Choosing N-representability conditions beyond P, Q and G: 6 electrons in 5 orbitals of dichlorosilylene with its Si–Cl3 bond stretched to 2.45 Å

Dichlorosilylene (Cl₂Si, SMILES Cl[Si]Cl, with its heavy atoms numbered from the left), with its Si–Cl3 bond stretched from 2.05 to 2.45 Å. We keep 6 electrons in 5 localized RHF/6-31G orbitals, and freeze the other 42. Filled in the mean field: 1 = σ(Si–Cl3), 2 = s(Si), 3 = p(Cl3). Empty: 4 = p(Si), 5 = σ*(Si–Cl3).

H = Σ h_pq E_pq + ½ Σ (pq|rs)(E_pq E_rs − δ_qr E_ps), where E_pq = a_p†a_q + b_p†b_q, and a and b annihilate up and down electrons. Our bounds are for this finite model, defined by these rounded integrals, with h_pq = h_qp, (pq|rs) = (qp|rs) = (rs|pq) and all others zero. All energies are in millihartree.
h11 = −2415, h22 = −1903, h33 = −2136, h44 = −1593, h55 = −1699, h12 = −137, h15 = 140, h25 = −172, h34 = 67
(11|11) = 503, (11|22) = 257, (11|33) = 423, (11|44) = 256, (11|55) = 337, (22|22) = 452, (22|33) = 193, (22|44) = 366, (22|55) = 346, (33|33) = 498, (33|44) = 208, (33|55) = 273, (44|44) = 356, (44|55) = 306, (55|55) = 342
(12|12) = 14, (13|13) = 34, (14|14) = 5, (15|15) = 74, (23|23) = 2, (24|24) = 74, (25|25) = 62, (34|34) = 17, (35|35) = 8, (45|45) = 17
(11|12) = 23, (11|15) = −74, (11|25) = 54, (11|34) = −29, (22|12) = −2, (22|15) = 68, (22|25) = −9, (22|34) = 29, (33|12) = 10, (33|15) = −94, (33|25) = 40, (33|34) = −57, (44|12) = 8, (44|15) = 47, (44|25) = 6, (44|34) = 25, (55|12) = 10, (55|15) = 18, (55|25) = 13, (55|34) = 5
(12|15) = 5, (12|25) = 27, (12|34) = 2, (13|23) = 1, (13|24) = 9, (13|35) = −12, (13|45) = 9, (14|23) = 2, (14|24) = 5, (14|35) = 4, (14|45) = 8, (15|25) = −7, (15|34) = 28, (23|24) = 12, (23|35) = 1, (23|45) = 2, (24|35) = 2, (24|45) = 7, (25|34) = −3, (35|45) = 1

How cheaply can we bound the energy E of the lowest singlet to within 0.04? The variational 2-RDM (two-electron reduced density matrix) lower bound, or bootstrap, is a semidefinite program. Its unknowns are the one- and two-body moments (expectation values), and it minimizes ⟨H⟩ under conditions that the true state meets. The moments that it finds, the minimizer, need not be those of any state. They can be taken real, and averaged over spin rotations and the changes of orbitals' signs that leave H unchanged. We start with the sum rules ⟨N⟩ = 6, ⟨E_pq N⟩ = 6⟨E_pq⟩ and ⟨S²⟩ = 0, and with ⟨O†O⟩ ≥ 0 for every O that removes two electrons (the P condition), adds two (Q) or moves one (G). At each step we try further conditions, going on to larger ones, up to a limit, if none gains much. We shortlist them by their results, and from that list keep the cheapest that meets the target, or else the cheapest that gains at least half as much as the best.

For orbital 1, say, α1 = a1†a1, β1 = b1†b1, α1′ = 1 − α1, n1 = E11, m1 = 2 − n1, S1 is its spin, and z1, s1 and d1 project on zero, single and double occupation. A configuration lists the number of electrons in each orbital. The upper bound comes from a trial state, here the lowest singlet eigenvector, at −8088.023. Its main configurations, with their weights rounded down, are 22200 95.9%, 20220 1.5%, 02202 0.58%, 12111 0.55%, 20202 0.54%, 22110 0.42%. Numbers are computed in floating point unless they are called proved. Proved bounds are rounded outwards. Unproved energies and gains can be off by 1 in their last digit, as we round them so that they add up. Working uses the printed numbers, an expectation value given without working uses the unrounded moments, and a 0 may be a small number rounded.

Step 1. P, Q and G give −8089.012, which leaves a gap of 0.989. We show a few of the moments, rounded, in units of 10⁻⁴. We mostly pick ones that differ a lot from the trial state's, or that a test below depends on.
moment | meaning | trial state | minimizer
d4 | p(Si) doubly occupied | 164 | 208
n4 | electrons in p(Si) | 438 | 523
m1m2 | holes in σ(Si–Cl3) times holes in s(Si) | 24 | 137
n4n5 | electrons in p(Si) times electrons in σ*(Si–Cl3) | 82 | 252
S3·S4 | spin correlation of p(Cl3) and p(Si) | −82 | −88
E51² | a pair from σ(Si–Cl3) to σ*(Si–Cl3) | −1509 | −1598
E52² | a pair from s(Si) to σ*(Si–Cl3) | −1470 | −1635
Against the trial state, the minimizer changes the terms of H that move no electrons by +1.72. Among the others, it saves most on moving a pair from s(Si) to σ*(Si–Cl3) (−1.02), then a pair from σ(Si–Cl3) to σ*(Si–Cl3) (−0.66), then a pair from s(Si) to p(Si) (−0.51).
With K = n4 + n5 electrons excited, ⟨K(K − 1)⟩/⟨K⟩ would be 1 for double excitations alone. It is 0.98 in the trial state and 1.39 in the minimizer, whose excitations come in larger bunches.

To find the numbered tests, we scan thousands of simple inequalities at the minimizer, and pick a few that it breaks, favouring short ones with a large estimated gain. For contrast, we sometimes add one that it meets.

(1) An odd number of electrons in p(Cl3) leaves a net spin. With Y = m3 − 1 and T = S3 + 2 S4, Y + 2Tz is odd, so its square is at least 1, and averaging over rotations gives 3Y² + 4T² ≥ 3.
⟨Y²⟩ = ⟨1 − m3 + 2 z3⟩ = 10000 − 167 + 2(12) = 9857
⟨T²⟩ = ⟨¾ s3 + 3 s4 + 4 S3·S4⟩ = ¾(144) + 3(107) + 4(−88) = 77
⟨3Y² + 4T² − 3⟩ = 3(9857) + 4(77) − 30000 = −121, which is impossible. The trial state gives 13.5.

(2) An orbital that is empty or doubly occupied acts as a spin ½ (Anderson's pseudospin), which adding a pair flips. W = ¼[(n4 − 1)(n5 − 1) + (E45² + E54²)] is a product of the pseudospins of p(Si) and σ*(Si–Cl3). It is ¼ or −¾ if neither is singly occupied, and otherwise 0. So W ≤ ¼(1 − s4).
⟨¼(1 − s4) − W⟩ = ⟨¼ n5 + ½ d4 − ¼ n4n5 − ½ E54²⟩ = ¼(350) + ½(208) − ¼(252) − ½(227) = 15, so it holds. The trial state gives 45.

Erdahl's T2 condition is ⟨O†O + OO†⟩ ≥ 0 for any sum O of products of a creator followed by two annihilators. The three-body terms cancel.
(3) This tests the amplitude for moving a pair from s(Si) to σ*(Si–Cl3) with the T2 operators u = b2†a1a5, v = b2†a1a2 and w = b5†a1a2, writing (u,v) for ⟨u†v + vu†⟩.
(u,u) = ⟨α1β2′α5 + α1′β2α5′⟩ = ⟨½ m1 − ¼ m1m2 − ¼ m1n5 + ¼ m2n5 + ⅓ S1·S2 + ⅓ S1·S5 + ⅓ S2·S5⟩ = ½(226) − ¼(137) − ¼(391) + ¼(369) + ⅓(−16) + ⅓(−38) + ⅓(−3) ≈ 54
(v,v) = ⟨α1α2β2′ + α1′α2′β2⟩ = ⟨½ m2 − z2 + ⅔ S1·S2⟩ = ½(480) − 227 + ⅔(−16) ≈ 2.3
(w,w) = ⟨α1α2β5′ + α1′α2′β5⟩ = ⟨1 − ½ m1 − ½ m2 − ½ n5 + ¼ m1m2 + ¼ m1n5 + ¼ m2n5 + ⅓ S1·S2 + ⅓ S1·S5 + ⅓ S2·S5⟩ = 10000 − ½(226) − ½(480) − ½(350) + ¼(137) + ¼(391) + ¼(369) + ⅓(−16) + ⅓(−38) + ⅓(−3) ≈ 9677
(u,v) = ⟨−a5†a2α1′ + a5†a2β2′⟩ = ⟨½ E52m2 − ⅙ E52m1 − ⅙ E51E12⟩ = ½(−16) − ⅙(26) − ⅙(10) = −14
(u,w) = ⟨−a5†b5†b2a2⟩ = ⟨−½ E52²⟩ = −½(−1635) = 817.5
(v,w) = ⟨−b5†b2 + b5†b2α1′ + b5†b2α2′⟩ = ⟨−½ E52 + ½ E52m2 + ⅓ E52m1 − ⅙ E51E12⟩ = −½(150) + ½(−16) + ⅓(26) − ⅙(10) = −76
For O = 12u + 6v − w, (O,O) = 144(54) + 36(2.3) + 9677 + 144(−14) − 24(817.5) − 12(−76) ≈ −3188, which is impossible. The trial state gives 256.

T1 is like T2, but for products of three annihilators. Braces limit O to some orbitals. Three sets in braces give the orbitals for each of O's three factors. Doublet or quartet limits O to that spin. We can ask that a few orbitals have a positive reduced density matrix, with only the electron numbers and spins that the other orbitals can complete. Its higher moments are new unknowns, shared with any other condition on those orbitals.
A condition's cost is its number of Lagrange multipliers: one for an equation or inequality, and r(r + 1)/2 for each spin block with r rows, which makes 1000 for P, Q and G. Its least eigenvalue is that of its matrix at the current minimizer, in the moments' units, with a row for each distinct product of operators. Its gain is the rise in the bound when we add it and solve again. A density matrix has a row for each allowed state. Higher moments are chosen to make the least eigenvalue as large as possible, even where kept conditions share them.
To search for good orbitals for a type of condition, we estimate the gains of many choices, solve with up to three of the most promising, and list the best. Other candidates may just take the orbitals of a numbered test. In all we solve with 15 conditions, and list 7.
condition | cost | least eigenvalue | gain
(3) with any coefficients | 6 | −18 | 0.149
(1) for every choice of orbitals | 20 | – | 0.008
(2) for every choice of orbitals | 20 | – | 0.000
T1 on {2,4,5} | 37 | −17 | 0.066
T1 on {4}{2,5}{1,2,5} | 42 | −26 | 0.189
quartet T2 on {1,2,5} | 45 | −21 | 0.260
density matrix of {2,4,5} | 91 | −6.4 | 0.416
We keep quartet T2 on {1,2,5}, and the gap falls to 0.729.

Step 2. The unit is now 10⁻⁵.
moment | meaning | trial state | minimizer
z2 | s(Si) empty | 2097 | 2238
m2m3 | holes in s(Si) times holes in p(Cl3) | 118 | 1125
n4n5 | electrons in p(Si) times electrons in σ*(Si–Cl3) | 819 | 1885
S2·S4 | spin correlation of s(Si) and p(Si) | −9 | 96
E52² | a pair from s(Si) to σ*(Si–Cl3) | −14703 | −16160
⟨K(K − 1)⟩/⟨K⟩ is 1.23, against 0.98 in the trial state.

(4) The spin of p(Si) can couple to s(Si) only while that holds one electron, and S2·S4 is −¾ in a singlet and ¼ in a triplet. So S2·S4 ≤ ¼ s2.
⟨¼ s2 − S2·S4⟩ = ¼(292) − 96 = −23, which is impossible. The trial state gives 74. Mixing in 23/97 ≈ 24% of the trial state would repair it, so alone it can close at most that much of the gap.

(5) This tests the amplitude for moving an electron from σ(Si–Cl3) to s(Si) with the T2 operators u = b2†a2a3, v = b1†a2a3 and w = b2†a3a5.
(u,u) = ⟨α2β2′α3 + α2′β2α3′⟩ = ⟨½ m2 − z2 + ⅔ S2·S3⟩ = 47
(v,v) = ⟨β1′α2α3 + β1α2′α3′⟩ = ⟨½ m1 − ¼ m1m2 − ¼ m1m3 + ¼ m2m3 + ⅓ S1·S2 + ⅓ S1·S3 + ⅓ S2·S3⟩ = 910
(w,w) = ⟨β2′α3α5 + β2α3′α5′⟩ = ⟨½ m3 − ¼ m2m3 + ¼ m2n5 − ¼ m3n5 + ⅓ S2·S3 + ⅓ S2·S5 + ⅓ S3·S5⟩ = 1011
(u,v) = ⟨−b2†b1 + b2†b1α2′ + b2†b1α3′⟩ = ⟨−½ E21 + ½ m2E21 + ⅓ E21m3 − ⅙ E23E31⟩ = −240
(u,w) = ⟨−a5†a2β2′ + a5†a2α3′⟩ = ⟨−½ E52m2 + ⅙ E52m3 + ⅙ E53E32⟩ = 222
(v,w) = ⟨a5†b1†b2a2⟩ = ⟨½ E12E52⟩ = 55
For O = 6u + 2v − w, (O,O) = 36(47) + 4(910) + 1011 + 24(−240) − 12(222) − 4(55) = −2301, which is impossible. The trial state gives 841. So alone it can close at most 2301/3142 ≈ 73% of the gap.

We solve with 13 conditions, and list 8.
condition | cost | least eigenvalue | gain
(4) alone | 1 | – | 0.004
(5) alone | 1 | – | 0.043
(5) with any coefficients | 6 | −64 | 0.047
T2 on {3,4}†{3}{4} | 13 | −31 | 0.003
quartet T2 on {2,3,4} | 45 | −67 | 0.076
quartet T2 on {2,3,4,5}†{2,4}{3,4} | 78 | −104 | 0.108
T1 on {2}{1,4,5}{1,2,4,5} | 84 | −169 | 0.087
density matrix of {2,4,5} | 91 | −37 | 0.215
We keep quartet T2 on {2,3,4,5}†{2,4}{3,4}, and the gap falls to 0.621.

Step 3. The unit is now 10⁻⁴.
moment | meaning | trial state | minimizer
z2 | s(Si) empty | 210 | 222
m2m3 | holes in s(Si) times holes in p(Cl3) | 12 | 73
n4n5 | electrons in p(Si) times electrons in σ*(Si–Cl3) | 82 | 167
S2·S3 | spin correlation of s(Si) and p(Cl3) | 1 | −8
E52² | a pair from s(Si) to σ*(Si–Cl3) | −1470 | −1579
⟨K(K − 1)⟩/⟨K⟩ is 1.15, against 0.98 in the trial state.

(6) This tests the amplitude for moving an electron from σ(Si–Cl3) to s(Si) with the T2 operators u = b2†a2a3, v = b2†a1a3, w = b2†a3a5 and x = b5†a2a4.
(u,u) = ⟨α2β2′α3 + α2′β2α3′⟩ = ⟨½ m2 − z2 + ⅔ S2·S3⟩ = 10
(v,v) = ⟨α1β2′α3 + α1′β2α3′⟩ = ⟨½ m2 − ¼ m1m2 + ¼ m1m3 − ¼ m2m3 + ⅓ S1·S2 + ⅓ S1·S3 + ⅓ S2·S3⟩ = 211
(w,w) = ⟨β2′α3α5 + β2α3′α5′⟩ = ⟨½ m3 − ¼ m2m3 + ¼ m2n5 − ¼ m3n5 + ⅓ S2·S3 + ⅓ S2·S5 + ⅓ S3·S5⟩ = 109
(x,x) = ⟨α2α4β5′ + α2′α4′β5⟩ = ⟨½ n4 − ¼ m2n4 + ¼ m2n5 − ¼ n4n5 + ⅓ S2·S4 + ⅓ S2·S5 + ⅓ S4·S5⟩ = 97
(u,v) = ⟨a2†a1β2′ − a2†a1α3′⟩ = ⟨½ m2E21 − ⅙ E21m3 − ⅙ E23E31⟩ = 34
(u,w) = ⟨−a5†a2β2′ + a5†a2α3′⟩ = ⟨−½ E52m2 + ⅙ E52m3 + ⅙ E53E32⟩ = 19
(u,x) = ⟨−a3†b5†b2a4⟩ = ⟨−⅙ E32E54 − ⅓ E52E34⟩ = 21
(v,w) = ⟨−a5†a1β2′ + a5†a1α3′⟩ = ⟨−⅓ E51m2 + ⅙ E51m3 + ⅙ E52E21 + ⅙ E53E31⟩ = −33
(v,x) = 0
(w,x) = 0
For O = 5u − v − w − x, (O,O) = 25(10) + 211 + 109 + 97 − 10(34) − 10(19) − 10(21) + 2(−33) + 2(0) + 2(0) = −139, which is impossible. The trial state gives 95. So alone it can close at most 139/234 ≈ 59% of the gap.

We solve with 20 conditions, and list 9.
condition | cost | least eigenvalue | gain
(6) alone | 1 | – | 0.056
(6) with any coefficients | 10 | −5.1 | 0.060
T1 on {1,2,5} | 37 | −6.6 | 0.044
T1 on {2}{1,4,5}{1,2,4,5} | 84 | −18 | 0.050
density matrix of {2,4,5} | 91 | −2.7 | 0.130
quartet T2 on {1,2,4}†{2,4,5}{3,4,5} | 171 | −6.1 | 0.061
T2 on {1,2,5}†{3}{1,2,5} | 216 | −5.8 | 0.045
T1 on {1,2,4,5} | 220 | −21 | 0.116
T1 on {2}{1,3,4,5}{1,2,3,4,5} | 231 | −25 | 0.171
We keep the density matrix of {2,4,5}, and the gap falls to 0.491.

Step 4.
moment | meaning | trial state | minimizer
z2 | s(Si) empty | 210 | 216
m2m3 | holes in s(Si) times holes in p(Cl3) | 12 | 39
S4·S5 | spin correlation of p(Si) and σ*(Si–Cl3) | −5 | −15
E21 | an electron from σ(Si–Cl3) to s(Si) | 126 | 142
E51² | a pair from σ(Si–Cl3) to σ*(Si–Cl3) | −1509 | −1559
Against the trial state, the minimizer changes the terms of H that move no electrons by +1.20. Among the others, it saves most on moving a pair from σ(Si–Cl3) to σ*(Si–Cl3) (−0.37), then a pair from s(Si) to σ*(Si–Cl3) (−0.34), then an electron from p(Cl3) to p(Si) (−0.25).

(7) This tests the amplitude for moving an electron from σ(Si–Cl3) to s(Si) with the T2 operators u = b2†a2a3, v = b1†a2a3, w = b2†a3a5 and x = b2†a1a3.
(u,u) = ⟨α2β2′α3 + α2′β2α3′⟩ = ⟨½ m2 − z2 + ⅔ S2·S3⟩ = 12
(v,v) = ⟨β1′α2α3 + β1α2′α3′⟩ = ⟨½ m1 − ¼ m1m2 − ¼ m1m3 + ¼ m2m3 + ⅓ S1·S2 + ⅓ S1·S3 + ⅓ S2·S3⟩ = 82
(w,w) = ⟨β2′α3α5 + β2α3′α5′⟩ = ⟨½ m3 − ¼ m2m3 + ¼ m2n5 − ¼ m3n5 + ⅓ S2·S3 + ⅓ S2·S5 + ⅓ S3·S5⟩ = 113
(x,x) = ⟨α1β2′α3 + α1′β2α3′⟩ = ⟨½ m2 − ¼ m1m2 + ¼ m1m3 − ¼ m2m3 + ⅓ S1·S2 + ⅓ S1·S3 + ⅓ S2·S3⟩ = 219
(u,v) = ⟨−b2†b1 + b2†b1α2′ + b2†b1α3′⟩ = ⟨−½ E21 + ½ m2E21 + ⅓ E21m3 − ⅙ E23E31⟩ = −28
(u,w) = ⟨−a5†a2β2′ + a5†a2α3′⟩ = ⟨−½ E52m2 + ⅙ E52m3 + ⅙ E53E32⟩ = 17
(u,x) = ⟨a2†a1β2′ − a2†a1α3′⟩ = ⟨½ m2E21 − ⅙ E21m3 − ⅙ E23E31⟩ = 32
(v,w) = ⟨a5†b1†b2a2⟩ = ⟨½ E12E52⟩ = 1
(v,x) = ⟨−a2†b2†b1a1⟩ = ⟨−½ E21²⟩ = −64
(w,x) = ⟨−a5†a1β2′ + a5†a1α3′⟩ = ⟨−⅓ E51m2 + ⅙ E51m3 + ⅙ E52E21 + ⅙ E53E31⟩ = −36
For O = 11u + 3v − 2w − x, (O,O) = 121(12) + 9(82) + 4(113) + 219 + 66(−28) − 44(17) − 22(32) − 12(1) − 6(−64) + 4(−36) = −211, which is impossible. The trial state gives 222.

A triangle inequality says that the probabilities of an occupation pattern on three spin orbitals and of its opposite have a nonnegative sum.
We solve with 15 conditions, and list 9.
condition | cost | least eigenvalue | gain
(7) with any coefficients | 10 | −1.6 | 0.010
density matrix of {1,2,5} | 91 | −0.54 | 0.081
T2 on {1,2,5}†{2}{3,4} | 99 | −1.6 | 0.010
T2 on {1,2}†{3}{1,2,5} | 99 | −1.9 | 0.014
quartet T2 on {1,2,4}†{1,3,5}{2,3,5} | 171 | −3.3 | 0.046
density matrices of {1,2,5} and {2,3,4} | 182 | −0.54 | 0.141
T1 on {1,2,4,5} | 220 | −5.1 | 0.043
T1 on {2}{1,3,4,5}{1,2,3,4,5} | 231 | −7.7 | 0.075
all triangle inequalities | 240 | 0.62 | 0.000
We keep the density matrix of {1,2,5}, and the gap falls to 0.410.

Step 5. The unit is now 10⁻⁵.
moment | meaning | trial state | minimizer
d5 | σ*(Si–Cl3) doubly occupied | 1350 | 1439
m3 | holes in p(Cl3) | 1284 | 1456
z3 | p(Cl3) empty | 92 | 139
m2m3 | holes in s(Si) times holes in p(Cl3) | 118 | 380
E51² | a pair from σ(Si–Cl3) to σ*(Si–Cl3) | −15086 | −15653

(8) This tests the amplitude for moving two electrons from σ(Si–Cl3) and p(Si) to p(Cl3) and σ*(Si–Cl3) with the T2 operators u = b3†a3a4, v = b5†a4a5, w = b1†a3a5 and x = b3†a2a5.
(u,u) = ⟨α3β3′α4 + α3′β3α4′⟩ = ⟨½ m3 − z3 + ⅔ S3·S4⟩ = 6
(v,v) = ⟨α4α5β5′ + α4′α5′β5⟩ = ⟨½ n5 − d5 + ⅔ S4·S5⟩ = 264
(w,w) = ⟨β1′α3α5 + β1α3′α5′⟩ = ⟨½ m3 − ¼ m1m3 + ¼ m1n5 − ¼ m3n5 + ⅓ S1·S3 + ⅓ S1·S5 + ⅓ S3·S5⟩ = 1072
(x,x) = ⟨α2β3′α5 + α2′β3α5′⟩ = ⟨½ m2 − ¼ m2m3 − ¼ m2n5 + ¼ m3n5 + ⅓ S2·S3 + ⅓ S2·S5 + ⅓ S3·S5⟩ = 1720
(u,v) = ⟨a3†b5†b3a5⟩ = ⟨−⅔ S3·S5⟩ = −60
(u,w) = ⟨−a5†b3†b1a4⟩ = ⟨−⅓ E31E54 − ⅙ E51E34⟩ = 69
(u,x) = ⟨a2†a5†a4a3⟩ = ⟨⅙ E23E54 − ⅙ E53E24⟩ = −40
(v,w) = ⟨−a3†b5†b1a4⟩ = ⟨−⅙ E31E54 − ⅓ E51E34⟩ = −487
(v,x) = ⟨−a2†b5†b3a4⟩ = ⟨−⅙ E23E54 − ⅓ E53E24⟩ = −250
(w,x) = ⟨−a3†b3†b1a2⟩ = ⟨−½ E31E32⟩ = 65
For O = 7u + 5v + 2w + x, (O,O) = 49(6) + 25(264) + 4(1072) + 1720 + 70(−60) + 28(69) + 14(−40) + 20(−487) + 10(−250) + 4(65) = −1906, which is impossible. The trial state gives 1452. So alone it can close at most 1906/3358 ≈ 57% of the gap.

(9) W = 5 S3·S4 − 3 S3·S5 vanishes unless p(Cl3) has an unpaired electron. If only orbital 4 has one too, W ≥ −15/4, and if only 5 has, W ≥ −¾. If both have, W is ½ in the quartet and −4 or 3 in the doublets. So W ≥ −4 s3.
⟨4 s3 + 5 S3·S4 − 3 S3·S5⟩ = 4(1178) + 5(−874) − 3(90) = 72, so it holds. The trial state gives 191.

We solve with 25 conditions, and list 12. From a long list like this one we also drop some at random, but never the best of all.
condition | cost | least eigenvalue | gain
(8) alone | 1 | – | 0.015
(8) with any coefficients | 10 | −26 | 0.017
quartet T2 on {3,4,5} | 45 | −7.2 | 0.003
density matrix of {3,4,5} | 91 | −1.5 | 0.030
density matrices of {1,2,5} and {2,3,4} | 182 | −0.49 | 0.060
T2 on {1,2,5}†{3}{1,2,5} | 216 | −28 | 0.022
T1 on {2,3}{2,4}{1,4,5} | 218 | −26 | 0.026
all triangle inequalities | 240 | 5.5 | 0.000
density matrices of {1,2,4}, {1,3,4} and {3,4,5} | 273 | −2.2 | 0.127
T2 on {1,2,5}†{2,5}{3,4} | 378 | −44 | 0.061
all of T1 | 875 | −111 | 0.212
quartet T2 | 1275 | −91 | 0.272
We keep all of T1, and the gap falls to 0.198.

Step 6.
moment | meaning | trial state | minimizer
m3 | holes in p(Cl3) | 1284 | 1379
n4 | electrons in p(Si) | 4382 | 4523
m3n4 | holes in p(Cl3) times electrons in p(Si) | 1447 | 1606
E51² | a pair from σ(Si–Cl3) to σ*(Si–Cl3) | −15086 | −15307
E52² | a pair from s(Si) to σ*(Si–Cl3) | −14703 | −14982

We solve with 5 conditions, and list 3.
condition | cost | least eigenvalue | gain
density matrix of {3,4,5} | 91 | −0.92 | 0.017
density matrices of {1,2,3}, {1,3,4} and {3,4,5} | 273 | −1.2 | 0.018
quartet T2 | 1275 | −22 | 0.082
We keep quartet T2, and the gap falls to 0.116.

Step 7.
moment | meaning | trial state | minimizer
m3 | holes in p(Cl3) | 1284 | 1351
n4 | electrons in p(Si) | 4382 | 4448
S3·S4 | spin correlation of p(Cl3) and p(Si) | −817 | −849
E51² | a pair from σ(Si–Cl3) to σ*(Si–Cl3) | −15086 | −15227
E52² | a pair from s(Si) to σ*(Si–Cl3) | −14703 | −14851
Against the trial state, the minimizer changes the terms of H that move no electrons by +0.409. Among the others, it saves most on moving a pair from σ(Si–Cl3) to σ*(Si–Cl3) (−0.104), then a pair from s(Si) to σ*(Si–Cl3) (−0.092), then an electron from σ(Si–Cl3) to σ*(Si–Cl3) (−0.067).

We solve with 10 conditions, and list 5.
condition | cost | least eigenvalue | gain
T1 on {1,2,3,4} | 220 | 5.4 | 0.000
density matrices of {1,2,3}, {1,3,4} and {3,4,5} | 273 | 0.07 | 0.001
quartet T2 on {1,2,3,4} | 300 | 2.0 | 0.000
density matrices of {1,2,3}, {1,2,4}, {1,3,4} and {1,3,5} | 364 | 0.07 | 0.000
density matrix of {2,3,4,5} | 475 | −1.6 | 0.049
The last addition has cut the gain of the density matrices of {1,2,3}, {1,3,4} and {3,4,5} from 0.018 to 0.001. We keep the density matrix of {2,3,4,5}, and the gap falls to 0.067.

Step 8.
moment | meaning | trial state | minimizer
m3 | holes in p(Cl3) | 1284 | 1320
n4 | electrons in p(Si) | 4382 | 4419
S3·S4 | spin correlation of p(Cl3) and p(Si) | −817 | −833
E51² | a pair from σ(Si–Cl3) to σ*(Si–Cl3) | −15086 | −15194
E51E43 | electrons from σ(Si–Cl3) to σ*(Si–Cl3) and from p(Cl3) to p(Si) | −14309 | −14439

T2′ extends T2 by letting each of its two squares add its own single annihilators, on any of the same orbitals, to O.
We solve with 9 conditions, and list 5.
condition | cost | least eigenvalue | gain
density matrix of {1,2,3} | 91 | 1.2 | 0.000
all triangle inequalities | 240 | 6.7 | 0.000
density matrices of {1,2,3}, {1,2,4}, {1,3,4} and {1,3,5} | 364 | 0.01 | 0.000
density matrix of {1,2,4,5} | 475 | −0.36 | 0.026
all of T2′ | 10455 | −22 | 0.064
We keep all of T2′, and the gap falls to 0.003.

These eight additions cost 13385, and meet the target. Leaving out each addition in turn would lose 0.000, 0.000, 0.000, 0.000, 0.000, 0.000, 0.000 and 0.064. So quartet T2, the costliest that the target can spare, could now be dropped, which would save 1275 and leave a gap of 0.003. For comparison, P, Q and G would leave 0.266 with all of T1 at a cost of 875, or 0.004 with all of T2′ at a cost of 10455.

For the conditions that we kept, the Lagrange multipliers write H as a constant plus terms with nonnegative expectation values (a sum-of-squares certificate, too long to print). Rounding them and the trial state, checking in exact arithmetic and rounding the result outwards proves −8088.027 ≤ E ≤ −8088.023.
Evaluating the certificate in the trial state shows where the remaining gap is, rounded so as to add up: 0.001 in Q and 0.002 in all of T2′. The other conditions have under 0.001 each.